Raising a lower bound with batches of operators: 4 electrons in 4 orbitals of carbon disulfide with its C–S3 bond stretched to 2.65 Å

Carbon disulfide (CS₂, SMILES S=C=S, with its heavy atoms numbered from the left), with its C–S3 bond stretched from 1.55 to 2.65 Å. It lies along z. Bond lengths in Å: S1–C 1.55. We keep 4 electrons in 4 atom-centred combinations of RHF/6-31G orbitals, and freeze the other 34. They are 1 = sp(C), 2 = py(S1), 3 = py(C), 4 = pz(S3).

Let a_p and b_p remove an up and a down electron from orbital p, and E_pq = a_p†a_q + b_p†b_q. Then H = Σ h_pq E_pq + ½ Σ (pq|rs) (E_pq E_rs − δ_qr E_ps) is defined by these rounded integrals, with h_pq = h_qp and (pq|rs) = (qp|rs) = (rs|pq). Any others are set to zero. That can drop small repulsion integrals, apart from their mean field, which we add to h. With that and the rounding, this H is only a model of the active space. Energies are in millihartree.
h11 = −1874, h22 = −1333, h33 = −1681, h44 = −829, h14 = −102, h23 = −106
(11|11) = 673, (11|22) = 245, (11|33) = 573, (11|44) = 252, (22|22) = 493, (22|33) = 286, (22|44) = 129, (33|33) = 624, (33|44) = 212, (44|44) = 481
(13|13) = 94, (14|14) = 4, (23|23) = 4
(11|23) = −13, (22|14) = 2, (33|23) = −7, (44|14) = −9, (44|23) = −2
(12|13) = −7, (13|34) = 3

E₀ is the lowest energy of this finite-basis H for 4 electrons with total spin 0. ⟨H⟩ is linear in the moments γ_pq = ⟨E_pq⟩ and Γ(pq|rs) = ⟨E_pq E_rs⟩ − δ_qr γ_ps, the spin-free one- and two-electron reduced density matrices (RDMs). As H is real, we can take the state to be real, with γ_pq = γ_qp and Γ(pq|rs) = Γ(rs|pq) = Γ(qp|sr). Minimizing ⟨H⟩ over all values of the moments that meet a chosen set of necessary conditions is a semidefinite program, and gives a lower bound (the variational 2-RDM method, or bootstrap).

Our operators are the excitations E_pq, the triplet excitations M_pq = √6 b_p†a_q, the singlet pairs S_pq = b_q a_p + b_p a_q, the triplet pairs T_pq = √6 a_q a_p, the hole pairs S† and T†, and c_p = √2 a_p and c†. The square roots only clear fractions. Averaging a state over all directions of its spin leaves γ and Γ unchanged, so we always do so, for trial states too. Then γ and Γ determine the averages of our operators' products, through ⟨a_p†a_q⟩ = γ_pq/2, ⟨a_p†b_r†b_s a_q⟩ = [2Γ(pq|rs) + Γ(ps|rq)]/6 and ⟨a_p†a_r†a_s a_q⟩ = [Γ(pq|rs) − Γ(ps|rq)]/6, and the same with a and b exchanged.

The N-representability conditions that we impose are:
- Sum rules, two for the number of electrons and one for the total spin: Σ γ_pp = 4, Σ_r Γ(pq|rr) = 3γ_pq and Σ_r Γ(pr|rq) = 0.
- The square O†O has ⟨O†O⟩ ≥ 0 for every real combination O of the operators in a chosen basis, so that their moment matrix ⟨A†B⟩ is positive semidefinite. It has a block for each type of operator, and the constant 1 counts as type E. Complete blocks give the P (S, T), Q (S†, T†) and G (E, M) conditions.

For a cubic operator O, the three-body terms cancel in the anticommutator {O†, O} = O†O + OO†, which we take as its square. So ⟨{O†, O}⟩ ≥ 0 is one more condition on the same moments (Erdahl). Cubic operators in the basis get blocks of their own, with entries ⟨{A†, B}⟩. The blocks Ec and Ma hold the products E_pq c_r (spin 1/2) and M_pq a_r (spin 3/2), and if complete they give the T2 condition. Sc and Ta hold S_pq c_r (spin 1/2) and T_pq a_r (spin 3/2), and give T1. Not all are independent, as S_pq c_r + S_qr c_p + S_rp c_q = 0.

This H is small enough to diagonalize, so we do that first. To make a trial state, we take the main kets of the exact lowest state, and optimize and round their amplitudes. This trial state, which we don't normalize, gives an upper bound. In its kets, pq creates the singlet pair a_p†b_q† + a_q†b_p†, and pp creates a_p†b_p†.
ψ = 500|11 22⟩ + 404|11 23⟩ + 155|14 23⟩ + 143|11 33⟩ + 128|14 22⟩ − 71|22 33⟩ + 64|14 33⟩ + 26|23 44⟩ + 22|13 24⟩ + 18|22 44⟩ + 14|33 44⟩
Its energy is U ≈ −4532.048, and its correlation energy, counted from the determinant of its most occupied natural orbitals, is 31. The orbitals hold 1.81, 1.36, 0.66 and 0.18 electrons, each rounded separately. By the gap we mean U minus the lower bound, and by a gain or loss a rise or fall of the lower bound. We also use E₀ to judge our progress and decide when to stop.

We start with every linear and quadratic operator in the basis. The bound is then −4533.200.

For a large molecule, one solve for each operator is too slow, so here we add batches of up to 5. A candidate is an operator or small group that would give its block a negative eigenvalue at the minimizer, and its square is that of the lowest eigenvector. In each round we shortlist up to 80 candidates, by cheap estimates that use ψ. Choices are made before rounding, and ties or very near ties are broken arbitrarily. Gains, losses and computed bounds follow from the rounded gaps, so a very small gain or loss shows as zero. Moments, matrix entries, weights and other diagnostics are each rounded from unrounded values, so they can disagree in the last digits, or show as zero when small. Numbers are computed in floating point unless they are called proved. Proved bounds are rounded outwards, and the windows between them come from the printed numbers, as do percentages. By the minimizer we mean the optimal moments, taken near their analytic centre if they aren't unique.

If a square averages to −v at the minimizer, forcing it up to zero should raise the bound by about kv²/2, where k is its stiffness. A new operator often gains more than that, since it allows other squares too. One extra solve gives the stiffness of every square: 1/k = gᵀ(∇²Φ)⁻¹g, where g is the gradient of that average with respect to the independent moments, and Φ = −μ Σ log det is the interior-point solver's barrier, summed over the blocks and scalar inequalities, at the central path's point with μ = gap/200.

Candidates can overlap, if they push the minimizer the same way. With C_ij = g_iᵀ(∇²Φ)⁻¹g_j, the overlap of two is C_ij/√(C_ii C_jj), and a batch's joint estimate is the maximum of w·v − wᵀCw/2 over weights w ≥ 0. We fill batches in several ways: by violation per operator, by estimate per operator, by whatever adds most to the joint estimate per operator, and by estimate within each of the two most promising blocks, if that gives a full batch that is new. To offset the factors √6, we divide the violations in blocks Ma and Ta by 1.5 before comparing them. We then solve again for each batch and keep the best. The gains of single candidates and pairs are shown only for comparison, and the pairs are mostly those with the lowest and highest overlaps.

The dual solution is a certificate: it writes ⟨H⟩ as the bound plus nonnegative terms, such as weighted squares. A term's slack is its value in ψ, so the slacks add up to the gap and show where the bound, or ψ, falls short. In a tight certificate, an operator's square can therefore have a large weight only if the operator nearly annihilates ψ. A certificate's split into squares isn't unique, so squares that we quote in different places can come from different splits.

Round 1. The gap is 1.152.
Slack in each block or other part of the certificate, leaving out any that rounds to zero: E 0.34, M 0.29, S 0.25, S† 0.27.
Terms with most slack, taking at most one from each block: the square of M12 + 0.41 M31 + 0.4 M42 + 0.36 M24 + … with weight 32 has 0.24; the square of E33 + 0.67 E11 − 0.66 E14 − 1.44 + … with weight 80 has 0.21; the square of S44 − 0.16 S14 + 0.14 S33 − 0.13 S23 + … with weight 117 has 0.16.
The candidates in any of the batches:
add | lowest eigenvector of the enlarged matrix | eigenvalue −v | eigenvector's square in ψ | k | kv²/2 | gain
M12a4, M31a4 | M31a4 + 0.2 M12a4 | −0.0059 | 0.0047 | 2600 | 0.045 | 0.044
S11c3, S33c2 | S33c2 + 0.2 S11c3 | −0.0079 | 0.0063 | 1500 | 0.047 | 0.044
S11c4, S13c2, S22c1 | 0.7 S11c4 − 0.6 S13c2 − 0.3 S22c1 | −0.014 | 0.0017 | 2700 | 0.26 | 0.269
S14c2, S22c3, S33c2, S44c2 | 0.8 S22c3 + 0.6 S33c2 + 0.3 S14c2 + 0.1 S44c2 | −0.022 | 0.0016 | 1200 | 0.29 | 0.264
Some pairs of them:
one | other | overlap | gain from both
M12a4, M31a4 | S11c3, S33c2 | 1.00 | 0.044
M12a4, M31a4 | S11c4, S13c2, S22c1 | 0.69 | 0.269
S11c4, S13c2, S22c1 | S14c2, S22c3, S33c2, S44c2 | 0.77 | 0.325
The batches:
filled by | candidates | sum of estimates | joint estimate | gain
most violated | S14c2, S22c3, S33c2, S44c2 | 0.29 | 0.28 | 0.264
highest estimates | S11c4, S13c2, S22c1; M12a4, M31a4 | 0.305 | 0.27 | 0.269
best joint estimate | S11c4, S13c2, S22c1; M12a4, M31a4 | 0.305 | 0.27 | 0.269
block Sc only | S11c4, S13c2, S22c1; S11c3, S33c2 | 0.307 | 0.27 | 0.269
We keep M12a4, M31a4, S11c4, S13c2 and S22c1.

Round 2. The gap is 0.883.
The candidates in any of the batches:
add | eigenvector | −v | in ψ | k | kv²/2 | gain
M13a4 | M31a4 + 0.3 M12a4 + 0.09 M13a4 | −0.0017 | 0.0011 | 7100 | 0.010 | 0.011
M21a2, M21a3, M23a4, M33a4 | 0.6 M21a3 − 0.6 M23a4 − 0.4 M21a2 + 0.4 M33a4 | −0.010 | 0.0001 | 6200 | 0.31 | 0.335
M21a4 | 0.9 M31a4 − 0.3 M21a4 + 0.2 M12a4 | −0.0023 | 0.00024 | 7900 | 0.021 | 0.026
S12c3 | 0.8 S13c2 − 0.5 S12c3 − 0.2 S11c4 + 0.1 S22c1 | −0.0050 | 0.0028 | 4000 | 0.050 | 0.080
S22c4, S23c4 | 0.6 S13c2 − 0.5 S22c4 + 0.5 S22c1 − 0.3 S23c4 + … | −0.011 | 0.0011 | 5400 | 0.33 | 0.353
S23c1 | 0.9 S13c2 + 0.3 S23c1 − 0.2 S11c4 + 0.1 S22c1 | −0.0026 | 0.0012 | 20000 | 0.068 | 0.080
S23c4 | 0.9 S13c2 + 0.4 S22c1 − 0.2 S11c4 − 0.2 S23c4 | −0.0067 | 0.00065 | 5100 | 0.11 | 0.139
S24c3 | 0.9 S13c2 + 0.4 S22c1 + 0.3 S24c3 − 0.08 S11c4 | −0.0074 | 0.00037 | 2300 | 0.063 | 0.086
S33c1 | 0.6 S33c1 − 0.6 S13c2 − 0.4 S22c1 − 0.3 S11c4 | −0.0057 | 0.0041 | 3300 | 0.054 | 0.079
S33c4 | 0.9 S13c2 + 0.4 S22c1 + 0.2 S33c4 + 0.07 S11c4 | −0.0067 | 0.00049 | 2500 | 0.056 | 0.072
S34c2 | 0.8 S13c2 + 0.4 S22c1 − 0.3 S11c4 + 0.2 S34c2 | −0.0048 | 0.00042 | 13000 | 0.15 | 0.170
S44c1 | 0.7 S11c4 − 0.6 S13c2 − 0.3 S44c1 − 0.2 S22c1 | −0.0030 | 0.00054 | 15000 | 0.068 | 0.083
Some pairs of them:
one | other | overlap | gain from both
M13a4 | S24c3 | −0.58 | 0.199
M21a2, M21a3, M23a4, M33a4 | S44c1 | 0.26 | 0.384
S12c3 | S23c1 | 0.99 | 0.080
S24c3 | S33c4 | 0.94 | 0.092
The batches:
filled by | candidates | sum of estimates | joint estimate | gain
most violated | S24c3; S23c4; S33c4; S33c1; S12c3 | 0.333 | 0.14 | 0.674
highest estimates | S22c4, S23c4; S34c2; S44c1; S23c1 | 0.616 | 0.38 | 0.709
best joint estimate | S22c4, S23c4; M13a4; S34c2; S44c1 | 0.558 | 0.49 | 0.559
block Ma only | M21a2, M21a3, M23a4, M33a4; M21a4 | 0.331 | 0.38 | 0.492
We keep S22c4, S23c1, S23c4, S34c2 and S44c1. To see why S13c2 and S23c1 go together, note that S13c2|11 23⟩ = −0.5 S23c1|11 23⟩. So this ket of ψ is annihilated by S13c2 + 0.5 S23c1. Its square averages to 0.0060 in ψ, against 0.52 for S13c2 alone. The new certificate has S23c1 in the square of S13c2 + 0.95 S22c4 + 0.53 S23c1 + 0.43 S23c4 + …, with weight 32.

Round 3. The gap is 0.174.
Slack by part: E 0.075, M 0.036, S 0.013, S† 0.035, Sc 0.015.
The candidates in any of the batches:
add | eigenvector | −v | in ψ | k | kv²/2 | gain
M11a3, M13a4 | M31a4 + 0.3 M12a4 + 0.08 M13a4 + 0.06 M11a3 | −0.00072 | 0.00021 | 38000 | 0.010 | 0.013
M11a3, M21a4, M41a3 | 0.6 M31a4 + 0.6 M21a4 + 0.5 M11a3 + 0.3 M12a4 + … | −0.0015 | 0.00004 | 8800 | 0.010 | 0.021
M11a3, M41a3 | 0.9 M31a4 + 0.2 M12a4 + 0.2 M11a3 + 0.07 M41a3 | −0.0010 | 0.00006 | 34000 | 0.017 | 0.019
M11a4, M23a4, M32a4, M33a4 | 0.8 M11a4 + 0.4 M32a4 + 0.4 M23a4 − 0.3 M33a4 | −0.0020 | 0.00049 | 18000 | 0.036 | 0.029
M21a4 | 0.9 M31a4 − 0.3 M21a4 + 0.2 M12a4 | −0.00046 | 0.00022 | 20000 | 0.002 | 0.003
S33c1 | 0.6 S33c1 − 0.5 S13c2 + 0.4 S22c4 − 0.3 S22c1 + … | −0.0039 | 0.00016 | 7600 | 0.058 | 0.071
S33c4 | 0.6 S22c4 − 0.4 S33c4 − 0.4 S13c2 − 0.3 S22c1 + … | −0.0030 | 0.00003 | 13000 | 0.059 | 0.073
Some pairs of them:
one | other | overlap | gain from both
M11a3, M13a4 | M21a4 | 0.72 | 0.018
M11a3, M21a4, M41a3 | M11a4, M23a4, M32a4, M33a4 | 0.57 | 0.040
M11a4, M23a4, M32a4, M33a4 | M21a4 | 0.02 | 0.034
M11a4, M23a4, M32a4, M33a4 | S33c1 | 0.77 | 0.071
The batches:
filled by | candidates | sum of estimates | joint estimate | gain
most violated | S33c1; S33c4; M11a3, M21a4, M41a3 | 0.127 | 0.068 | 0.093
highest estimates | S33c4; S33c1; M11a3, M41a3; M21a4 | 0.136 | 0.070 | 0.093
best joint estimate | S33c4; S33c1; M11a3, M13a4; M21a4 | 0.129 | 0.072 | 0.113
block Ma only | M11a4, M23a4, M32a4, M33a4; M21a4 | 0.038 | 0.036 | 0.034
We keep M11a3, M13a4, M21a4, S33c1 and S33c4.

With 15 operators added, the bound is −4532.109 and the gap is 0.061. We stop here, because little is left to gain in this way.

To judge what completing one block would gain, we can add up kv²/2 over the negative eigenvectors that it would have at the last minimizer:
block | lowest eigenvalue | Σ kv²/2 | gain
Ec | −0.0013 | 0.18 | 0.058
Ma | −0.0015 | 0.022 | 0.026
Sc | −0.0019 | 0.023 | 0.026
Ta | 0 | 0 | 0.000
Completing every cubic block would leave a gap of 0.003.

Call an orbital full if it holds over 1.5 electrons in ψ, empty if under 0.5, and otherwise half-full. This is what the bound loses when a whole class of operators is taken out of the basis, leaving aside the constant and any linear operators:
block | takes electrons from | puts them into | operators | loss
Ma | full, half-full | full | 1 | 0.018
Ma | empty, half-full | full | 2 | 0.032
Ma | empty, full | half-full | 2 | 0.032
Sc | empty, full, full | – | 1 | 0.024
Sc | full, half-full, half-full | – | 4 | 0.469
Sc | empty, half-full, half-full | – | 4 | 0.468
Sc | empty, empty, full | – | 1 | 0.017

The sum-of-squares certificate for the conditions that we chose, rounded to rational numbers and verified in exact arithmetic, proves E₀ ≥ −4532.110. These are some of its main squares:
weight | operator | slack
69 | S13c2 + 0.35 S23c1 + 0.28 S22c4 − 0.24 S33c1 + … | 0.0002
55 | M21a4 − 0.43 M31a4 + 0.23 M12a4 + 0.23 M13a4 + … | 0.010
26 | S23c4 + 0.67 S34c2 − 0.62 S11c4 − 0.45 S22c1 + … | 0.0003
21 | S22c4 − 0.46 S33c4 − 0.38 S22c1 − 0.37 S44c1 + … | 0.0001
19 | M31a4 + 0.29 M12a4 + 0.08 M13a4 + 0.06 M11a3 | 0.004
5.6 | S33c1 − 0.62 S23c1 + 0.51 S33c4 − 0.37 S44c1 + … | 0.0001
Note that (S22c4)†|11 33⟩ = (S33c4)†|11 22⟩. These kets have amplitudes 143 and 500 in ψ, so they cancel in the adjoint of S22c4 − 0.29 S33c4. Its square averages to 0.14 in ψ, against 0.45 for S22c4 alone.
Note that (M31a4)†|22 33⟩ = (M12a4)†|11 23⟩. These kets have amplitudes −71 and 404 in ψ, so they cancel in the adjoint of M31a4 + 0.18 M12a4. Its square averages to 0.0057 in ψ, against 0.041 for M31a4 alone.

With the trial state, we have proved −4532.110 ≤ E₀ ≤ −4532.047, a window of 0.063, or 0.20% of ψ's correlation energy. Our earlier diagonalization gave E₀ ≈ −4532.051, so the lower bound is off by 0.059 and the upper by 0.004.